Which occupied and virtual blocks of T1 and T2 matter: 5 electrons in 5 orbitals of the cyclohexadienyl radical with its C5–H11 bond stretched to 1.75 Å

The cyclohexadienyl radical (C₆H₇, SMILES C1=C[CH]C=CC1, with its heavy atoms numbered from the left), with its C5–H11 bond stretched from 1.08 to 1.75 Å. Bond lengths in Å: C4–C5 1.36. We keep 5 electrons in 5 localized ROHF/6-31G orbitals of the doublet, and freeze the other 38. Filled in the mean field: 1 = σ(C5–H11), 2 = π(C4–C5). Half filled: 3 = p(C1) − p(C3) + p(C5). Empty: 4 = π*(C4–C5), 5 = σ*(C5–H11).

H = Σ h_pq E_pq + ½ Σ (pq|rs)(E_pq E_rs − δ_qr E_ps), where E_pq = a_p†a_q + b_p†b_q, and a and b annihilate up and down electrons. Our bounds are for this finite model, defined by these rounded integrals, with h_pq = h_qp, (pq|rs) = (qp|rs) = (rs|pq) and all others zero. All energies are in millihartree.
h11 = −1723, h22 = −1650, h33 = −1186, h44 = −1310, h55 = −1443, h15 = −199, h23 = −128, h24 = 44, h34 = 162
(11|11) = 510, (11|22) = 284, (11|33) = 204, (11|44) = 303, (11|55) = 511, (22|22) = 417, (22|33) = 291, (22|44) = 432, (22|55) = 308, (33|33) = 340, (33|44) = 300, (33|55) = 218, (44|44) = 468, (44|55) = 332, (55|55) = 551
(12|12) = 9, (13|13) = 6, (14|14) = 13, (15|15) = 164, (23|23) = 56, (24|24) = 111, (25|25) = 9, (34|34) = 57, (35|35) = 5, (45|45) = 13
(11|15) = −2, (11|23) = 68, (11|24) = −52, (11|34) = −67, (22|15) = 81, (22|23) = 34, (22|24) = 39, (22|34) = −31, (33|15) = 49, (33|23) = −34, (33|24) = −15, (33|34) = 33, (44|15) = 94, (44|23) = 38, (44|24) = 40, (44|34) = −36, (55|15) = 14, (55|23) = 75, (55|24) = −62, (55|34) = −77
(12|13) = 7, (12|14) = −10, (12|25) = 8, (12|35) = 6, (12|45) = −10, (13|14) = −8, (13|25) = 6, (13|35) = 5, (13|45) = −8, (14|25) = −9, (14|35) = −7, (14|45) = 12, (15|23) = 29, (15|24) = −30, (15|34) = −31, (23|24) = −26, (23|34) = −53, (24|34) = 29, (25|35) = 6, (25|45) = −10, (35|45) = −8

We want the energy E of the lowest doublet to within 0.2, using only some blocks of the three-index conditions. A block takes each factor from one class of the mean field's orbitals: occupied (o), {1,2}; singly occupied (s), {3}; virtual (v), {4,5}. The variational 2-RDM (two-electron reduced density matrix) lower bound, or bootstrap, is a semidefinite program. Its unknowns are the one- and two-body moments (expectation values), and it minimizes ⟨H⟩ under conditions that the true state meets. The moments that it finds, the minimizer, need not be those of any state. They can be taken real, and averaged over spin rotations and the changes of orbitals' signs that leave H unchanged. For an open shell, averaging over rotations makes the program smaller but the bound weaker. We start with the sum rules ⟨N⟩ = 5, ⟨E_pq N⟩ = 5⟨E_pq⟩ and ⟨S²⟩ = ¾, and with ⟨O†O⟩ ≥ 0 for every O that removes two electrons (the P condition), adds two (Q) or moves one (G). At each step we try further conditions, shortlist them, and from that list keep the cheapest that meets the target, or else the cheapest that gains at least two thirds as much as the best. A new block can be a matrix of its own, or share one with other blocks, which adds the entries between them. If it joins the last matrix that we kept, we count only the rise in cost.

For orbital 1, say, α1 = a1†a1, β1 = b1†b1, α1′ = 1 − α1, n1 = E11, m1 = 2 − n1, S1 is its spin, and z1 and d1 project on zero and double occupation. A configuration lists the number of electrons in each orbital. The upper bound comes from a trial state, here the lowest doublet eigenvector, at −5028.667. Its main configurations, with their weights rounded down, are 22100 89.6%, 02102 4.0%, 21110 2.8%, 20120 1.8%, 11111 0.27%, 12101 0.20%. Numbers are computed in floating point unless they are called proved. Proved bounds are rounded outwards. Unproved energies and gains can be off by 1 in their last digit, as we round them so that they add up. Working uses the printed numbers, an expectation value given without working uses the unrounded moments, and a 0 may be a small number rounded.

Step 1. P, Q and G give −5035.275, which leaves a gap of 6.608. We show a few of the moments, rounded, in units of 10⁻⁴. We mostly pick ones that differ a lot from the trial state's, or that a test below depends on.
moment | meaning | trial state | minimizer
z2 | π(C4–C5) empty | 209 | 348
m2n4 | holes in π(C4–C5) times electrons in π*(C4–C5) | 1160 | 1477
S1·S3 | spin correlation of σ(C5–H11) and orbital 3 | −11 | 129
S2·S4 | spin correlation of π(C4–C5) and π*(C4–C5) | 74 | 25
S3·S5 | spin correlation of orbital 3 and σ*(C5–H11) | −4 | 96
E42 | an electron from π(C4–C5) to π*(C4–C5) | 2 | 17
E42² | a pair from π(C4–C5) to π*(C4–C5) | −2714 | −3172
Against the trial state, the minimizer changes the terms of H that move no electrons by +9.13. Among the others, it saves most on moving a pair from π(C4–C5) to π*(C4–C5) (−5.08), then an electron from π(C4–C5) to π*(C4–C5) (−2.87), then a pair from σ(C5–H11) to σ*(C5–H11) (−2.81).

To find the numbered tests, we scan thousands of simple three-index inequalities at the minimizer, and pick a few that it breaks, favouring short ones with a large estimated gain.

Erdahl's T1 condition is ⟨O†O + OO†⟩ ≥ 0 for any sum O of products of three annihilators. The three-body terms cancel.
(1) This tests the spins and occupations of π(C4–C5), orbital 3 and π*(C4–C5) with the T1 operators u = a2a3b4, v = a2b3a4 and w = b2a3a4, writing (u,v) for ⟨u†v + vu†⟩.
(u,u) = ⟨α2α3β4 + α2′α3′β4′⟩ = ⟨α2′ − α2′α3 − α2′β4 + α3β4⟩ = 423 − 292 − 377 + 261 = 15
(v,v) = ⟨α2β3α4 + α2′β3′α4′⟩ = ⟨α2′ − α2′β3 − α2′α4 + β3α4⟩ = 423 − 174 − 361 + 261 = 149
(w,w) = ⟨β2α3α4 + β2′α3′α4′⟩ = ⟨β2′ − β2′α3 − β2′α4 + α3α4⟩ = 423 − 174 − 377 + 137 = 9
(u,v) = ⟨−a3†b4†b3a4⟩ = −124
(u,w) = ⟨−a2†b4†b2a4⟩ = 16
(v,w) = ⟨−a2†b3†b2a3⟩ = −117
For O = u + v + w, (O,O) = 15 + 149 + 9 + 2(−124) + 2(16) + 2(−117) = −277, which is impossible. The trial state gives 15.6.

T2 is like T1, but for products of a creator followed by two annihilators.
A condition's cost is its number of Lagrange multipliers: one for an equation or inequality, and r(r + 1)/2 for each spin block with r rows, which makes 1000 for P, Q and G. Its least eigenvalue is that of its matrix at the current minimizer, in the moments' units, with a row for each distinct product of operators. Its gain is the rise in the bound when we add it and solve again.
condition | cost | least eigenvalue | gain
T1 on ooo | 3 | 9162 | 0.000
T1 on oos | 11 | 4428 | 0.000
T1 on oov | 39 | −29 | 0.060
T1 on oss | 3 | 23 | 0.000
T1 on osv | 46 | −145 | 0.661
T1 on ovv | 39 | −31 | 0.195
T1 on ssv | 3 | 42 | 0.000
T1 on svv | 11 | 4479 | 0.000
T1 on vvv | 3 | 9135 | 0.000
T2 on o†oo | 39 | 18 | 0.000
T2 on o†os | 46 | −149 | 0.133
T2 on o†ov | 172 | −46 | 0.205
T2 on o†ss | 3 | 90 | 0.000
T2 on o†sv | 46 | 4433 | 0.000
T2 on o†vv | 39 | 9112 | 0.000
T2 on s†oo | 11 | 4494 | 0.000
T2 on s†os | 13 | 4765 | 0.000
T2 on s†ov | 46 | −143 | 0.318
T2 on s†ss | 1 | 5003 | 0.000
T2 on s†sv | 13 | 4809 | 0.000
T2 on s†vv | 11 | 4476 | 0.000
T2 on v†oo | 39 | 9126 | 0.000
T2 on v†os | 46 | 4422 | 0.000
T2 on v†ov | 172 | −31 | 0.072
T2 on v†ss | 3 | 39 | 0.000
T2 on v†sv | 46 | −97 | 0.146
T2 on v†vv | 39 | 15 | 0.000
We keep T1 on osv, and the gap falls to 5.947.

Step 2.
moment | meaning | trial state | minimizer
z1 | σ(C5–H11) empty | 432 | 496
m1m2 | holes in σ(C5–H11) times holes in π(C4–C5) | 117 | 352
m1n5 | holes in σ(C5–H11) times electrons in σ*(C5–H11) | 1799 | 1978
m2n5 | holes in π(C4–C5) times electrons in σ*(C5–H11) | 118 | 338
E42² | a pair from π(C4–C5) to π*(C4–C5) | −2714 | −3235

(2) This tests the amplitude for moving an electron from σ(C5–H11) to σ*(C5–H11) with the T1 operators u = a1b3a5, v = a2a5b5 and w = a1b1a3.
(u,u) = ⟨α1β3α5 + α1′β3′α5′⟩ = ⟨α1′ − α1′β3 − α1′α5 + β3α5⟩ = 499 − 273 − 498 + 273 = 1
(v,v) = ⟨α2α5β5 + α2′α5′β5′⟩ = ⟨α2′ − α2′α5 − α2′β5 + α5β5⟩ = 432 − 77 − 93 + 483 = 745
(w,w) = ⟨α1β1α3 + α1′β1′α3′⟩ = ⟨α3 + α1′β1′ − α1′α3 − β1′α3⟩ = 5007 + 496 − 272 − 273 = 4958
(u,v) = ⟨−a2†b5†b3a1⟩ = 73
(u,w) = ⟨a5†b3†b1a3⟩ = −303
(v,w) = 0
For O = 20u − 2v + w, (O,O) = 400(1) + 4(745) + 4958 − 80(73) + 40(−303) − 4(0) = −9622, which is impossible. The trial state gives 4953.

(3) This tests the amplitude for moving two electrons from σ(C5–H11) and π*(C4–C5) to π(C4–C5) and σ*(C5–H11) with the T2 operators u = b1†a1b5, v = b2†a1b4 and w = b3†a1b4.
(u,u) = ⟨α1β1′β5 + α1′β1β5′⟩ = ⟨α1′ − α1′β1′ − α1′β5 + β1′β5⟩ = 499 − 496 − 491 + 498 = 10
(v,v) = ⟨α1β2′β4 + α1′β2β4′⟩ = ⟨α1′ − α1′β2′ − α1′β4 + β2′β4⟩ = 499 − 92 − 73 + 341 = 675
(w,w) = ⟨α1β3′β4 + α1′β3β4′⟩ = ⟨β4 + α1′β3 − α1′β4 − β3β4⟩ = 423 + 273 − 73 − 172 = 451
(u,v) = ⟨−b2†b5†b4b1⟩ = −154
(u,w) = ⟨−b3†b5†b4b1⟩ = −102
(v,w) = ⟨b3†b2α1′ − b3†b2β4⟩ = −31 − (−53) = 22
For O = 5u + v + w, (O,O) = 25(10) + 675 + 451 + 10(−154) + 10(−102) + 2(22) = −1140, which is impossible. The trial state gives 478.

From here on we list a block on its own only if its least eigenvalue is negative, and among the six lowest for single blocks. We try only a few shared matrices: up to five that add a block to the last matrix that we kept and, from step 3, up to two that pair new blocks of the other type, T1 or T2. Where there are more to choose from, we compare their least eigenvalues, and favour low ones. We solve with 31 conditions, and list 11.
condition | cost | least eigenvalue | gain
T1 on oov | 39 | −36 | 0.102
T1 on oss | 3 | −4.0 | 0.001
T1 on ovv | 39 | −27 | 0.279
T2 on o†ov | 172 | −45 | 0.279
T2 on v†ov | 172 | −37 | 0.128
T2 on v†vv | 39 | −7.0 | 0.015
T1 on osv and oos in one matrix | 47 | −28 | 0.112
T1 on osv and oov in one matrix | 111 | −50 | 0.400
T1 on osv and oss in one matrix | 19 | −42 | 0.059
T1 on osv and ovv in one matrix | 111 | −42 | 0.656
T1 on osv and svv in one matrix | 47 | −27 | 0.103
We keep T1 on osv and ovv in one matrix, and the gap falls to 5.291.

Step 3.
moment | meaning | trial state | minimizer
d5 | σ*(C5–H11) doubly occupied | 431 | 481
z2 | π(C4–C5) empty | 209 | 309
S2·S3 | spin correlation of π(C4–C5) and orbital 3 | −153 | −100
E42² | a pair from π(C4–C5) to π*(C4–C5) | −2714 | −3209
E32n5 | an electron from π(C4–C5) to orbital 3, times electrons in σ*(C5–H11) | −87 | −212

(4) This tests the amplitude for moving two electrons from σ(C5–H11) and π*(C4–C5) to π(C4–C5) and σ*(C5–H11) with the T2 operators u = b5†b2a5, v = b5†b3a5 and w = b5†b1a4.
(u,u) = ⟨β2α5β5′ + β2′α5′β5⟩ = ⟨α5 − β2′α5 + β2′β5 − α5β5⟩ = 508 − 68 + 50 − 481 = 9
(v,v) = ⟨β3α5β5′ + β3′α5′β5⟩ = ⟨β5 + β3α5 − β3β5 − α5β5⟩ = 508 + 242 − 238 − 481 = 31
(w,w) = ⟨β1α4β5′ + β1′α4′β5⟩ = ⟨α4 − β1′α4 + β1′β5 − α4β5⟩ = 420 − 63 + 491 − 78 = 770
(u,v) = ⟨b3†b2α5 − b3†b2β5⟩ = −66 − (−40) = −26
(u,w) = ⟨a5†b2†b1a4⟩ = 130
(v,w) = ⟨a5†b3†b1a4⟩ = 74
For O = 4u + 2v − w, (O,O) = 16(9) + 4(31) + 770 + 16(−26) − 8(130) − 4(74) = −714, which is impossible. The trial state gives 414.

(5) This tests the amplitude for moving an electron from π(C4–C5) to orbital 3 with the T1 operators u = a1a2b5, v = a1b2a5 and w = a1a3b5.
(u,u) = ⟨α1α2β5 + α1′α2′β5′⟩ = ⟨β5 + α1′α2′ − α1′β5 − α2′β5⟩ = 508 + 41 − 485 − 68 = −4, which is already impossible
(v,v) = ⟨α1β2α5 + α1′β2′α5′⟩ = ⟨α5 + α1′β2′ − α1′α5 − β2′α5⟩ = 508 + 63 − 491 − 68 = 12
(w,w) = ⟨α1α3β5 + α1′α3′β5′⟩ = ⟨α1′ − α1′α3 − α1′β5 + α3β5⟩ = 498 − 232 − 485 + 242 = 23
(u,v) = ⟨−a2†b5†b2a5⟩ = 18
(u,w) = ⟨−a3†a2α1′ + a3†a2β5⟩ = −(−47) + (−66) = −19
(v,w) = ⟨−a3†b5†b2a5⟩ = 26
For O = 3u − 2v + 2w, (O,O) = 9(−4) + 4(12) + 4(23) − 12(18) + 12(−19) − 8(26) = −548, which is impossible. The trial state gives 139.

We solve with 32 conditions, and list 10.
condition | cost | least eigenvalue | gain
T1 on oov | 39 | −23 | 0.092
T2 on o†ov | 172 | −17 | 0.030
T2 on v†ov | 172 | −28 | 0.048
T1 on osv, ovv and oos in one matrix | 81 | −45 | 0.667
T1 on osv, ovv and oov in one matrix | 179 | −70 | 1.308
T1 on osv, ovv and ssv in one matrix | 35 | −42 | 0.474
T1 on osv, ovv and svv in one matrix | 81 | −29 | 0.218
T1 on osv, ovv and vvv in one matrix | 35 | −14 | 0.070
T2 on v†ov and v†sv in one matrix | 378 | −70 | 0.406
T2 on o†ov and s†ov in one matrix | 378 | −45 | 0.336
The last addition has cut the gain of T2 on o†ov from 0.279 to 0.030. We keep T1 on osv, ovv and oov in one matrix, and the gap falls to 3.983.

Step 4.
moment | meaning | trial state | minimizer
z2 | π(C4–C5) empty | 209 | 286
m1n5 | holes in σ(C5–H11) times electrons in σ*(C5–H11) | 1799 | 1919
S3·S4 | spin correlation of orbital 3 and π*(C4–C5) | −153 | −108
E42² | a pair from π(C4–C5) to π*(C4–C5) | −2714 | −3124
E31E53 | electrons from σ(C5–H11) to orbital 3 and from orbital 3 to σ*(C5–H11) | −735 | −1197
Against the trial state, the minimizer changes the terms of H that move no electrons by +5.47. Among the others, it saves most on moving a pair from π(C4–C5) to π*(C4–C5) (−4.55).

(6) This tests the amplitude for moving an electron from σ(C5–H11) to σ*(C5–H11) with the T2 operators u = a3†a1a5, v = b3†b1a5 and w = b3†a5b5.
(u,u) = ⟨α1α3′α5 + α1′α3α5′⟩ = ⟨α5 + α1′α3 − α1′α5 − α3α5⟩ = 511 + 252 − 480 − 261 = 22
(v,v) = ⟨β1β3′α5 + β1′β3α5′⟩ = ⟨α5 + β1′β3 − β1′α5 − β3α5⟩ = 511 + 252 − 479 − 258 = 26
(w,w) = ⟨β3′α5β5 + β3α5′β5′⟩ = ⟨β3 − β3α5 − β3β5 + α5β5⟩ = 5014 − 258 − 261 + 462 = 4957
(u,v) = ⟨a1†b3†b1a3⟩ = −4
(u,w) = ⟨−a3†b5†b3a1⟩ = 368
(v,w) = ⟨b5†b1β3 − b5†b1α5⟩ = 230 − (−19) = 249
For O = 11u + 7v − w, (O,O) = 121(22) + 49(26) + 4957 + 154(−4) − 22(368) − 14(249) = −3305, which is impossible. The trial state gives 2904.

We solve with 31 conditions, and list 7.
condition | cost | least eigenvalue | gain
T1 on osv, ovv, oov and oos in one matrix | 115 | −47 | 0.961
T1 on osv, ovv, oov and oss in one matrix | 51 | −20 | 0.284
T1 on osv, ovv, oov and ssv in one matrix | 51 | −19 | 0.307
T1 on osv, ovv, oov and svv in one matrix | 115 | −48 | 0.834
T1 on osv, ovv, oov and vvv in one matrix | 51 | −8.5 | 0.124
T2 on s†sv and v†ov in one matrix | 265 | −0.42 | 0.000
T2 on o†vv and v†ov in one matrix | 355 | −0.08 | 0.000
We keep T1 on osv, ovv, oov and oos in one matrix, and the gap falls to 3.022.

Step 5.
moment | meaning | trial state | minimizer
z2 | π(C4–C5) empty | 209 | 268
m2n4 | holes in π(C4–C5) times electrons in π*(C4–C5) | 1160 | 1326
S3·S4 | spin correlation of orbital 3 and π*(C4–C5) | −153 | −113
E42² | a pair from π(C4–C5) to π*(C4–C5) | −2714 | −3043
E32m2 | an electron from π(C4–C5) to orbital 3, times holes in π(C4–C5) | −120 | −64

(7) This tests the amplitude for moving an electron from π(C4–C5) to π*(C4–C5) with the T1 operators u = a2b2a4, v = a2b3a4 and w = a3a4b4.
(u,u) = ⟨α2β2α4 + α2′β2′α4′⟩ = ⟨α4 + α2′β2′ − α2′α4 − β2′α4⟩ = 414 + 268 − 312 − 351 = 19
(v,v) = ⟨α2β3α4 + α2′β3′α4′⟩ = ⟨α2′ − α2′β3 − α2′α4 + β3α4⟩ = 430 − 179 − 312 + 231 = 170
(w,w) = ⟨α3α4β4 + α3′α4′β4′⟩ = ⟨1 − α3 − α4 − β4 + α3α4 + α3β4 + α4β4⟩ = 10000 − 5008 − 414 − 414 + 156 + 231 + 264 = 4815
(u,v) = ⟨−b3†b2α2′ + b3†b2α4⟩ = −(−32) + (−63) = −31
(u,w) = ⟨−a3†b4†b2a2⟩ = −80
(v,w) = ⟨−a3†b4†b3a2⟩ = −808
For O = 6u + 5v + w, (O,O) = 36(19) + 25(170) + 4815 + 60(−31) + 12(−80) + 10(−808) = −1151, which is impossible. The trial state gives 922.

We solve with 30 conditions, and list 7.
condition | cost | least eigenvalue | gain
T1 on osv, ovv, oov, oos and ooo in one matrix | 59 | −7.7 | 0.104
T1 on osv, ovv, oov, oos and oss in one matrix | 59 | −29 | 0.302
T1 on osv, ovv, oov, oos and ssv in one matrix | 59 | −22 | 0.574
T1 on osv, ovv, oov, oos and svv in one matrix | 132 | −59 | 1.083
T1 on osv, ovv, oov, oos and vvv in one matrix | 59 | −7.5 | 0.086
T2 on s†ov and v†ov in one matrix | 378 | −0.26 | 0.000
T2 on o†oo and v†ov in one matrix | 355 | 3.1 | 0.000
We keep T1 on osv, ovv, oov, oos and svv in one matrix, and the gap falls to 1.939.

Step 6.
moment | meaning | trial state | minimizer
n5 | electrons in σ*(C5–H11) | 939 | 1000
m2n4 | holes in π(C4–C5) times electrons in π*(C4–C5) | 1160 | 1212
S4·S5 | spin correlation of π*(C4–C5) and σ*(C5–H11) | −29 | −50
E42² | a pair from π(C4–C5) to π*(C4–C5) | −2714 | −2852
E23E43 | electrons from orbital 3 to π(C4–C5) and from orbital 3 to π*(C4–C5) | 26 | 50

(8) This tests the amplitude for moving two electrons from orbital 3 to π(C4–C5) and π*(C4–C5) with the T1 operators u = a2b2a4, v = a2a3b3 and w = a3b3a4.
(u,u) = ⟨α2β2α4 + α2′β2′α4′⟩ = ⟨α4 + α2′β2′ − α2′α4 − β2′α4⟩ = 397 + 226 − 282 − 324 = 17
(v,v) = ⟨α2α3β3 + α2′α3′β3′⟩ = ⟨α2′ − α2′α3 − α2′β3 + α3β3⟩ = 409 − 269 − 162 + 49 = 27
(w,w) = ⟨α3β3α4 + α3′β3′α4′⟩ = ⟨1 − α3 − β3 − α4 + α3β3 + α3α4 + β3α4⟩ = 10000 − 5005 − 5005 − 397 + 49 + 142 + 236 = 20
(u,v) = ⟨−a4†b2†b3a3⟩ = −25
(u,w) = ⟨a3†b3†b2a2⟩ = 8
(v,w) = ⟨−a4†a2 + a4†a2α3 + a4†a2β3⟩ = −(−38) + (−416) + 372 = −6
For O = 4u + 3v − w, (O,O) = 16(17) + 9(27) + 20 + 24(−25) − 8(8) − 6(−6) = −93, which is impossible. The trial state gives 213.

We solve with 28 conditions, and list 6.
condition | cost | least eigenvalue | gain
T1 on osv, ovv, oov, oos, svv and ooo in one matrix | 67 | −4.0 | 0.059
T1 on osv, ovv, oov, oos, svv and oss in one matrix | 67 | −26 | 0.396
T1 on osv, ovv, oov, oos, svv and ssv in one matrix | 67 | −27 | 0.350
T1 on osv, ovv, oov, oos, svv and vvv in one matrix | 67 | −3.1 | 0.042
T2 on v†ov and v†ss in one matrix | 207 | 0.47 | 0.000
T2 on o†ov and o†ss in one matrix | 207 | 2.7 | 0.000
We keep T1 on osv, ovv, oov, oos, svv and oss in one matrix, and the gap falls to 1.543.

Step 7.
moment | meaning | trial state | minimizer
n5 | electrons in σ*(C5–H11) | 939 | 988
S1·S2 | spin correlation of σ(C5–H11) and π(C4–C5) | −30 | −43
S4·S5 | spin correlation of π*(C4–C5) and σ*(C5–H11) | −29 | −47
E42² | a pair from π(C4–C5) to π*(C4–C5) | −2714 | −2820
E51E43 | electrons from σ(C5–H11) to σ*(C5–H11) and from orbital 3 to π*(C4–C5) | 373 | 500
Against the trial state, the minimizer changes the terms of H that move no electrons by +2.34. Among the others, it saves most on moving a pair from π(C4–C5) to π*(C4–C5) (−1.18), then two electrons from σ(C5–H11) and orbital 3 to π*(C4–C5) and σ*(C5–H11) (−0.91), then two electrons from σ(C5–H11) and π(C4–C5) to π*(C4–C5) and σ*(C5–H11) (−0.65).

We solve with 26 conditions, and list 5.
condition | cost | least eigenvalue | gain
T1 on osv, ovv, oov, oos, svv, oss and ooo in one matrix | 71 | −4.4 | 0.097
T1 on osv, ovv, oov, oos, svv, oss and ssv in one matrix | 71 | −9.7 | 0.201
T1 on osv, ovv, oov, oos, svv, oss and vvv in one matrix | 71 | −3.6 | 0.017
T2 on o†ov and v†vv in one matrix | 355 | 5.4 | 0.000
T2 on o†ov and s†ov in one matrix | 378 | 6.1 | 0.000
We keep T1 on osv, ovv, oov, oos, svv, oss and ssv in one matrix, and the gap falls to 1.342.

We stop here, at our limit of seven steps.

T2′ extends T2 by letting each of its two squares add its own single annihilators, on any of the same orbitals, to O.
These seven additions cost 721, and fall short of the target. For comparison, P, Q and G would leave 1.266 with all of T1 at a cost of 875, or 0.254 with all of T2′ at a cost of 10455.

For the member of the multiplet with Sz = S, which S₊ annihilates, instead of the average over rotations, P, Q and G alone would cost 2795 and leave an energy gap of 2.509.

For the conditions that we kept, the Lagrange multipliers write H as a constant plus terms with nonnegative expectation values (a sum-of-squares certificate, too long to print). Rounding them and the trial state, checking in exact arithmetic and rounding the result outwards proves −5030.010 ≤ E ≤ −5028.667.
Evaluating the certificate in the trial state shows where the remaining gap is, rounded so as to add up: 0.133 in P, 0.074 in Q, 0.522 in G and 0.613 in T1 on osv, ovv, oov, oos, svv, oss and ssv in one matrix.